Quantum free energy of scalar vibrations on the CdSO₄ net at T = 1/10

The infinite CdSO₄ net has sites A and B in each cell (r₁,r₂,r₃). The bonds are A–A(0,1,0), A–B, A–B(0,0,−1), B–B(1,0,0) and their translates, where a bare letter means cell 0. Each site has one displacement u, with mass 1 and a pinning energy (1/2)u². Bonds have energy ½κ(u − u′)², with κ = 1 on every bond. With ħ and Boltzmann's constant 1, bound W, the excess of the quantum over the classical free energy per mode.

Bounds are rounded outwards (lower ones down, upper ones up), and the gaps between them come from the printed numbers.

W is the mean of g = T ln(sinh y/y), y = 5√x, over the eigenvalues x = ω² of D, the matrix of force constants. As a sum of T ln(1 + x/ν²) over Matsubara frequencies ν, g(x) has derivatives of alternating sign. The largest absolute row sum of D is 9, so x ≤ 9, and pinning gives x ≥ 1.

Summing the squares in a row of Dᵏ gives the diagonal of D²ᵏ.
D²: 5² + 4×1² = 29; D⁴: 29² + 4×10² + 12×1² = 1253; D⁶: 185² + 4×82² + 12×15² + 6×2² + 24×1² = 63869; D⁸: 1253² + 4×640² + 2×162² + 8×161² + 2×160² + 6×40² + 24×20² + 4×4² + 4×3² + 18×2² + 32×1² = 3538869.

For k = 0, 1, …, the moments mₖ = ⟨xᵏ⟩ begin 1, 5, 29, 185, 1253, 8825, 63869, 471665. The means of (9 − x)xᵏ begin 4, 16, 76, 412, 2452, 15556. Those of (x − 1)xᵏ begin 4, 24, 156, 1068, 7572, 55044, and with both factors 12, 60, 336, 2040.

A Gauss, Radau or Lobatto rule replaces the spectrum by a few weighted nodes with the same moments up to order K, fixing none, one or both ends of x's range as nodes. The others are the roots of a polynomial that is orthogonal under the weight which vanishes at those ends. The rule integrates a Hermite interpolant of g, whose remainder has one sign, so rules with a node at 1 give lower bounds and the others upper bounds.
K = 1: Lobatto gives (1/2) g(1) + (1/2) g(9) ≈ 0.1349 + 0.5799, so W ≥ 0.714.
   Gauss gives g(5), so W ≤ 0.808.
K = 2: Radau gives (1/5) g(1) + (4/5) g(6) ≈ 0.0539 + 0.7239, so W ≥ 0.777.
   Radau gives (4/5) g(4) + (1/5) g(9) ≈ 0.5603 + 0.2320, so W ≤ 0.793.
K = 3: Lobatto gives (1/8) g(1) + (3/4) g(5) + (1/8) g(9) ≈ 0.03372 + 0.60548 + 0.14499, so W ≥ 0.7841.
   Gauss, from the roots of x² − 10x + 21, gives (1/2) g(3) + (1/2) g(7) ≈ 0.2904 + 0.4977, so W ≤ 0.7881.
K = 4: Radau, from the roots of x² − 11x + 27, gives (1/17) g(1) + 0.535847 g((11 − √13)/2) + 0.40533 g((11 + √13)/2) ≈ 0.015867 + 0.356751 + 0.414049, so W ≥ 0.78666.
   Radau, from the roots of x² − 9x + 17, gives 0.405329 g((9 − √13)/2) + 0.535847 g((9 + √13)/2) + (1/17) g(9) ≈ 0.219401 + 0.499923 + 0.068228, so W ≤ 0.78756.
K = 5: Lobatto, from the roots of x² − 10x + 22, gives (1/26) g(1) + 0.461538 g(5 − √3) + 0.4615385 g(5 + √3) + (1/26) g(9) ≈ 0.01037 + 0.28357 + 0.44848 + 0.04461, so W ≥ 0.78703.
   Gauss, from the roots of x³ − 15x² + 68x − 90, gives 0.28571 g(5 − √7) + (3/7) g(5) + 0.285714 g(5 + √7) ≈ 0.14117 + 0.34599 + 0.30017, so W ≤ 0.78733.
K = 6: Radau, from the roots of 3x³ − 49x² + 248x − 378, gives (1/44) g(1) + 0.365944 g(2.84416) + 0.3913001 g(5.654561) + 0.2200286 g(7.834611) ≈ 0.0061304 + 0.2051885 + 0.3412467 + 0.2346237, so W ≥ 0.787189.
   Radau, from the roots of 3x³ − 41x² + 168x − 202, gives 0.220029 g(2.16539) + 0.391300 g(4.34544) + 0.365944 g(7.15584) + (1/44) g(9) ≈ 0.102726 + 0.289003 + 0.369188 + 0.026361, so W ≤ 0.787278.

Gaps are relative to the last row's midpoint, W ≈ 0.787, and K = 9 is skipped.
K | W ≥ | W ≤ | gap/W
6 | 0.787189 | 0.787278 | 0.011%
7 | 0.787223 | 0.787256 | 0.0042%
8 | 0.787236 | 0.787249 | 0.0017%
10 | 0.7872425 | 0.7872443 | 0.00023%
11 | 0.78724313 | 0.78724380 | 8.5×10⁻⁵%
These rules and 16 exact moments took 0.07 s. The Wigner–Kirkwood series begins 25/12 − 725/72 + 115625/1134 − 559375/432 ≈ −1201, with growing terms. Over a range of T, K = 8 gives:
T | W ≥ | W ≤
2/5 | 0.420482 | 0.420483
1/5 | 0.619858 | 0.619861
1/10 | 0.787236 | 0.787249
1/20 | 0.905564 | 0.905583
1/40 | 0.982056 | 0.982079

The derivatives of √x and ln x alternate too, so the K = 11 rules put the zero-point energy per mode at 1.0932200 ≤ ⟨ω⟩/2 ≤ 1.0932219. Applied to T ln(2 sinh y), which includes the classical T ln(ω/T), they give the whole free energy per mode, 1.0932199 ≤ f ≤ 1.0932219.